The dipole moment μ_y of methacrolein from energy bounds alone

Methacrolein, C₄H₆O, has the SMILES C=C(C)C=O, whose order numbers its heavy atoms. Its heavy atoms are held planar, with these (x, y, z) in Å and their images under x → −x: C1 (0, −1.06, −1.04), C2 (0, −0.06, −0.16), C3 (0, −0.22, 1.34), C4 (0, 1.33, −0.68), O5 (0, 2.32, 0.01), H on C1 (0, −2.11, −0.74), H on C1 (0, −0.87, −2.11), H on C3 (−0.88, 0.27, 1.78), H on C3 (0, −1.28, 1.63). The other hydrogens lie on the outer bisectors, with C–H = 1.09 Å. π means odd in x. Ĥ is the Coulomb Hamiltonian of 6 π electrons (32 more are frozen) in 6 orbitals: π₁² π₂² π₃² of Hartree–Fock (RHF) in cc-pVDZ, and the 3 virtual π combinations closest to the STO-3G space. Its rounded integrals define a finite-basis problem, not the continuum one. Energies are in mEh, with totals counted from E(RHF) = −229.822 Eh. The Fock levels are π₁ −583 (38% on C3), π₂ −522 (47% on O5), π₃ −382 (45% on C1), π₄ 182 (33% on C1), π₅ 350 (34% on C2) and π₆ 648 (47% each on C3 and H). Percentages are uncertified weights of orbitals on atoms (all H together) and, below, of vectors in excitations i → a of the RHF determinant (only the largest are listed).

ψ is the lowest of 175 ¹A′ states (in Cs), and A is the dipole moment μ_y, Σqy over all charges q, about the centre of nuclear charge (in D). Operators are projected on these states. Enclose ⟨A⟩ in ψ from the concavity of the lowest energy of Ĥ + λA, using a sharp floor under the second level and these trial states, found anew at each λ in fixed orbitals: configuration interaction truncated by excitation rank. Bounds are rounded outwards. Widths are taken from the printed bounds; other table entries, intermediate steps and diagnostics use unrounded values.

As exceptions, the worked example's bounds on ⟨A⟩, its δ, each λ* and ratios quoted in the text come from the printed numbers. The Ritz bound U is rounded up, and Temple's L down.

Shell by shell, RHF gives −0.597 (frozen electrons) + 2×0.673 (π₁) − 2×5.124 (π₂) + 2×3.294 (π₃) ≈ −2.91. A's spectrum lies between A₋ = −26.5 and A₊ = 25.3. With ψ as a trial state, the lowest ¹A′ level of Ĥ + λ(A + 2.9) obeys E₀(λ) ≤ E₀(0) + λ(⟨A⟩ + 2.9). So ⟨A⟩ is enclosed by a Ritz bound U ≥ E₀(0) and Temple's L = E − σ²/(β − E) ≤ E₀(±λ), where E and σ are a trial state's mean energy and spread. β is the second level (at λ = 0, 33% π₃ → π₄) rounded down, and is proved by an untimed Cholesky factorization after lifting the lowest state. λ is in mEh per D.

CISDT (120 functions) has U = −59.2. At λ = 10, L = −59.90 − 59.038²/(278 + 59.90) ≈ −70.3, so ⟨A⟩ ≥ −2.9 + (−70.3 + 59.2)/10 ≈ −4.1. At λ = −20, L = −88.53 − 63.824²/(257 + 88.53) ≈ −100.4, so ⟨A⟩ ≤ −2.9 + (−59.2 + 100.4)/20 ≈ −0.8.
λ | E | σ | β | L | ⟨A⟩
−100 | −869.9 | 79.8 | −631 | −896.6 | ≤ 5.5
−50 | −214.4 | 40.7 | −18 | −222.9 | ≤ 0.4
−20 | −88.5 | 63.8 | 257 | −100.4 | ≤ −0.8
−10 | −69.1 | 65.8 | 303 | −80.8 | ≤ −0.7
−5 | −63.0 | 65.6 | 317 | −74.4 | ≤ 0.2
0 | −59.3 | 64.3 | 321 | −70.2 | –
2 | −58.5 | 63.6 | 317 | −69.4 | ≥ −8.0
5 | −58.2 | 62.2 | 305 | −68.9 | ≥ −4.9
10 | −59.9 | 59.0 | 278 | −70.3 | ≥ −4.1
20 | −73.4 | 49.7 | 207 | −82.2 | ≥ −4.1
50 | −244.4 | 28.0 | 5 | −247.6 | ≥ −6.7

Summed over excited states, the uncertified curvature −E₀″(0) is χ = 2×1.77²/383 (33% π₃ → π₄) + 2×3.83²/417 (59% π₃ → π₄) + 2×1.12²/587 (35% π₂ → π₅) + 2×1.19²/929 (41% π₂ → π₆) + … ≈ 0.101. If the uncertainty δ = U − L(0) = 11.0 and χ stayed constant, ±λ would give a width of 2δ/λ + χλ, which is least, 3.0, at λ* = √(22.0/0.101) ≈ 15. Of the actual 3.3, rounding aside, about 47% comes from curvature, 42% from the errors of L and the rest from the error of U.

For each trial space, trying round λ in a range set by λ*, the excitation gap and A's spread, and with the width in units of 0.526, the distance from RHF's −2.913 to the uncertified true −2.387:
trial | dimension | ms each | δ | λ* | best λ tried | lower | upper | width
RHF | 1 | <0.1 | 180 | 60 | ±20 | −20 | 11 | 59
CISD | 55 | 0.2 | 11 | 15 | ±10 | −4.2 | −0.5 | 7.0
CISDT | 120 | 0.5 | 11 | 15 | 10, −20 | −4.1 | −0.8 | 6.3
CISDTQ | 165 | 0.9 | 0.15 | 1.7 | ±2 | −2.57 | −2.21 | 0.68
CISDTQ5 | 174 | 1 | 0.12 | 1.5 | ±2 | −2.56 | −2.22 | 0.65

From CISDT to CISDTQ5, δ shrinks 92-fold and the width 9.7-fold. The RHF value, −2.913, is first excluded by CISDTQ, and CISDTQ5 proves that correlation in this space raises ⟨A⟩ by 0.35 to 0.70 D. ⟨A⟩ is negative, as CISD is the first to prove. Of the uncertified shift, 0.526, changes of occupation (chiefly π₁ −0.021, π₂ −0.051, π₃ −0.071, π₄ +0.085 and π₅ +0.047) supply −0.022. The other 0.548 is off-diagonal, A_pq times the density matrix, with its largest terms from π₃–π₄ (2×3.40×0.0337 ≈ 0.23), π₁–π₂ (2×3.26×0.0181 ≈ 0.12) and π₂–π₄ (2×1.41×0.0367 ≈ 0.10).

Varying C1–C2 (moving its two sides rigidly), with new orbitals but λ kept near its best value above, CISDTQ5 gives:
C1–C2 | RHF value | β − U | δ | λ | lower | upper
1.20 Å | −2.8 | 423 | 0.089 | 1, −2 | −2.46 | −2.19
1.33 Å | −2.91 | 382 | 0.12 | ±2 | −2.56 | −2.22
1.50 Å | −3.06 | 334 | 0.19 | ±2 | −2.64 | −2.21
1.60 Å | −3.15 | 310 | 0.24 | ±2 | −2.68 | −2.18